The best order of 5 unequal ions in a linear harmonic trap

5 classical particles move on the x axis: 2 of kind A (charge q = 1, trap energy 0.5x² + 0.1x), 1 of kind B (charge q = 4, trap energy 2x²) and 2 of kind C (charge q = 4, trap energy 2x² − 0.4x). A pair at distance r adds qq′/r. Find the order in the ground state, and enclose its energy E₀.

Bounds, including the cost of other orders, are rounded outwards (lower ones down, upper ones up), and the closest rival's energy down and its slack up. Percentages come from the printed bounds.

In a fixed order each pair energy is convex in x′ − x, so it lies above its tangent at trial positions, a constant force qq′/r². The particles then decouple. With G the net force on one from the others and the linear term, minimizing kx²/2 − Gx, where k = q, gives E ≥ E_trial − Σ (kx − G)²/(2k) for that whole order. Take AABCC at −3.1, −2.3, −1.1, 0.5, 2.1. For each later particle, a row gives the distance, the pair energy and the force on that particle.
A₁ | 0.8, 1.25, 1.563 | 2, 2, 1 | 3.6, 1.111, 0.309 | 5.2, 0.769, 0.148
A₂ | 1.2, 3.333, 2.778 | 2.8, 1.429, 0.51 | 4.4, 0.909, 0.207
B₃ | 1.6, 10, 6.25 | 3.2, 5, 1.563
C₄ | 1.6, 10, 6.25
particle | G | kx | slack
A₁ | −3.12 | −3.1 | 0.00020
A₂ | −2.032 | −2.3 | 0.036
B₃ | −4.035 | −4.4 | 0.017
C₄ | 1.219 | 2 | 0.076
C₅ | 8.568 | 8.4 | 0.0035
The rows' pair energies sum to 5.13 + 5.671 + 15 + 10, and the trap adds 17.610. The minimum for AABCC is therefore in [53.27, 53.42].

trial for AABCC | lower | upper | gap/E₀
equal spacing 1.3 from −3.4, matched to the equilibrium | 45.8 | 55.3 | 18%
equilibrium rounded to 0.1 | 53.27 | 53.42 | 0.28%
equilibrium rounded to 0.01 | 53.3875 | 53.3906 | 0.0058%
equilibrium rounded to 0.001 | 53.390244 | 53.390265 | 3.9×10⁻⁵%

The closest rival, ABCCA, taken at −2.9, −1.53, 0.05, 1.62, 2.93, has the unbalanced forces −0.016, 0.0284, 0.0955, −0.1114, 0.0136, so it can't go below its energy less its slack, 53.836 − 0.004 = 53.832. Certifying all 30 orders at their equilibria, in interval arithmetic, took 0.05 s. The table has the lowest 14 and the highest two.
rank | order | spacings | E, at least
1 | AABCC | 0.82, 1.17, 1.55, 1.63 | 53.390262
2 | ABCCA | 1.37, 1.58, 1.56, 1.31 | 53.835
3 | ABACC | 1.36, 1.04, 1.04, 1.61 | 53.952
4 | AACBC | 0.82, 1.18, 1.52, 1.64 | 54.004
5 | ABCAC | 1.37, 1.56, 1.03, 1.10 | 54.216
6 | ACBCA | 1.38, 1.55, 1.57, 1.32 | 54.46
7 | AACCB | 0.82, 1.18, 1.53, 1.60 | 54.65
8 | ACABC | 1.36, 1.03, 1.02, 1.62 | 54.77
9 | BACCA | 1.09, 1.05, 1.55, 1.31 | 54.77
10 | ACBAC | 1.38, 1.53, 1.03, 1.10 | 54.83
11 | BAACC | 1.03, 0.60, 1.00, 1.60 | 55.07
12 | ACCBA | 1.38, 1.55, 1.54, 1.32 | 55.08
13 | BCCAA | 1.63, 1.52, 1.12, 0.79 | 55.15
14 | BACAC | 1.08, 1.04, 1.02, 1.09 | 55.17
29 | CACAB | 1.06, 1.03, 1.01, 1.07 | 56.85
30 | CCAAB | 1.58, 0.95, 0.59, 1.03 | 57.42
The first equilibrium's energy is at most 53.390263. So 53.390262 ≤ E₀ ≤ 53.390263, and the ground state is AABCC. Any other order costs at least 0.44 more, about 0.82% of E₀.